³⁵S in the d5/2–s1/2–d3/2 shell model with a contact force, spin 5/2

³⁵S is modelled as eight protons and eleven neutrons outside an inert ¹⁶O core, in the finite basis of the orbits 0d5/2, 1s1/2 and 0d3/2 at ε = 0, 0.9 and 5.1 MeV. They interact only through the contact force −C b³ δ(r₁ − r₂), for oscillator orbitals of length b, with C = 50 MeV. Bound E, the lowest of the 177 levels with spin I = 5/2.

Bounds are rounded outwards (lower ones down, upper ones up). Gaps come from the printed numbers, and each set of other percentages is rounded to sum to 100%, counting any unlisted rest.

Diagonal elements of the interaction V, in MeV:
d5/2–d5/2, J = 0…5: −2.50, −1.36, −0.57, −0.76, −0.24, −1.19
d5/2–s1/2, J = 2, 3: −0.40, −0.99 (T = 0) and −0.60, 0 (T = 1)
d5/2–d3/2, J = 1…4: −3.00, −1.19, −0.62, −1.19 (T = 0) and 0, −0.29, 0, −0.95 (T = 1)
s1/2–s1/2, J = 0, 1: −2.03, −2.03
s1/2–d3/2, J = 1, 2: −0.99, −0.60 (T = 0) and 0, −0.40 (T = 1)
d3/2–d3/2, J = 0…3: −1.67, −1.00, −0.33, −1.00
Between J = 0 pairs in d5/2, s1/2, d3/2, V ≈ [−2.50, −0.86, −2.04; −0.86, −2.03, −0.70; −2.04, −0.70, −1.67].

Average over all determinants of protons (d5/2)⁶ (s1/2)², neutrons (d5/2)⁶ (s1/2)² (d3/2)³. Pair counts times means of the unrounded V, isospin 0 then 1, are 21·(−1.071) + 45·(−0.500) for d5/2–d5/2, 12·(−0.744) + 36·(−0.248) for d5/2–s1/2, 9·(−1.250) + 27·(−0.417) for d5/2–d3/2, 3·(−2.034) + 3·(−2.034) for s1/2–s1/2, 3·(−0.744) + 9·(−0.248) for s1/2–d3/2 and 3·(−0.556) for d3/2–d3/2. With Σε = 18.9, this centroid, taken without regard to spin, is −84.79.

H is the sum over 171 pairs of V + (ε₁ + ε₂)/18, whose lowest eigenvalues, with their (J, T), are at least −4.446 (0, 1), −4.438 (1, 0), −1.762 (3, 0) and −1.663 (2, 1). So E ≥ 171·(−4.446) ≥ −760.27. By Sasaki's bound one pair state holds at most (19 − 1)/2 = 9 pairs, so filling the multiplets gives E ≥ 27·(−4.446) + 27·(−4.438) + 63·(−1.762) + 54·(−1.663) ≥ −440.68.

Minimizing ⟨H⟩ over two-body density matrices that obey necessary conditions gives a lower bound. Coupled to good angular momentum, the matrix has 63 entries, with ⟨I²⟩ = 35/4 (which fixes the spin only on average) and ⟨T²⟩ ≥ 15/4. D, Q and G require ⟨O†O⟩ ≥ 0 for O = aa, a†a† and a†a, and T1 and T2 require ⟨O†O + OO†⟩ ≥ 0 for a†a†a† and a†a†a, in blocks labelled by the rank and isospin of O. Where a row's optimum clearly violates a block not yet imposed, one is named. The last row gives up isospin averaging, to fix exactly Z = 8 valence protons.
conditions | blocks, largest size | E ≥ | gap | violated eigenvalue | time
D | 10, 5 | −512.14 | 9264% | G(1, 0): −32 | 30 ms
DQ | 20, 5 | −97.07 | 318% | G(1, 0): −0.39 | 50 ms
DG | 22, 8 | −90.47 | 176% | Q(1, 0): −0.18 | 70 ms
DQG | 32, 8 | −87.65 | 115% | T2(5/2, 1/2): −0.070 | 80 ms
+T1 | 45, 22 | −87.65 | 115% | T2(5/2, 1/2): −0.067 | 0.2 s
+T2 | 60, 66 | −86.62 | 93% | – | 1 s
+sharp Z | 64, 130 | −85.37 | 66% | – | 18 s
From above, diagonalization (579 states, 0.2 s) gives −82.31. So −85.37 ≤ E ≤ −82.31 MeV, with the lower bound from the +sharp Z row, whose own certificate isn't printed. Gaps to that upper bound are shares of 4.64 MeV, the depth of V's lowest eigenvalue.

In the trial state, the DQG certificate's squares make up its gap of 5.34 MeV (G 70%, Q 30%). Of its 12 G blocks, these matter most. Listed, from unrounded values, are the lowest eigenvalue at the DQ optimum, the MeV lost if the block is dropped, its squares' value in the trial state, and the main transitions in its leading square.
block | eigenvalue | loss | value | transitions
(1, 0) | −0.39 | 2.9 | 0.80 | 71% d3/2→d5/2, 13% s1/2→s1/2, 7% d5/2→d5/2
(2, 0) | −0.39 | 0.77 | 0.87 | 39% d3/2→s1/2, 24% s1/2→d5/2, 20% d5/2→s1/2
(3, 0) | −0.37 | 0.50 | 0.99 | 56% d5/2→d5/2, 29% d3/2→d3/2, 13% d3/2→d5/2
(1, 1) | −0.23 | 0.099 | 1.09 | 62% d3/2→d5/2, 25% d5/2→d5/2, 8% s1/2→s1/2

The orbits' occupations (uncertified), and the number of pairs in the fullest J = 0 isotriplet:
optimum | d5/2 | s1/2 | d3/2 | pairs
DQ | 10.94 | 3.48 | 4.58 | 6.51
DQG | 11.36 | 3.85 | 3.80 | 3.26
+T1 | 11.35 | 3.85 | 3.80 | 3.26
+T2 | 11.42 | 3.90 | 3.68 | 3.05
diagonalization | 10.89 | 3.88 | 4.24 | 2.84

The lowest level of each of these spins, with the same H, has these two lower bounds and upper bound:
I | DQG | +T2, proton number fixed exactly | E ≤
1/2 | −88.58 | −85.67 | −81.62
3/2 | −88.24 | −86.07 | −85.94
5/2 | −87.65 | −85.37 | −82.31
7/2 | −86.70 | −84.18 | −80.97
9/2 | −85.29 | −82.55 | −80.67
11/2 | −83.39 | −80.46 | −80.07
13/2 | −80.87 | −77.84 | −75.24
Above the I = 3/2 level, I = 5/2 lies at 0.57 to 3.76, I = 1/2 lies at 0.27 to 4.45 and I = 7/2 lies at 1.76 to 5.10 MeV, and I = 9/2, 11/2 and 13/2 lie above it too. A mixture of the I = 3/2 and 11/2 trial states has the same ⟨I²⟩ as I = 5/2 and an energy of at most −85.02, so no further positivity condition could lift that spin's bound above that energy.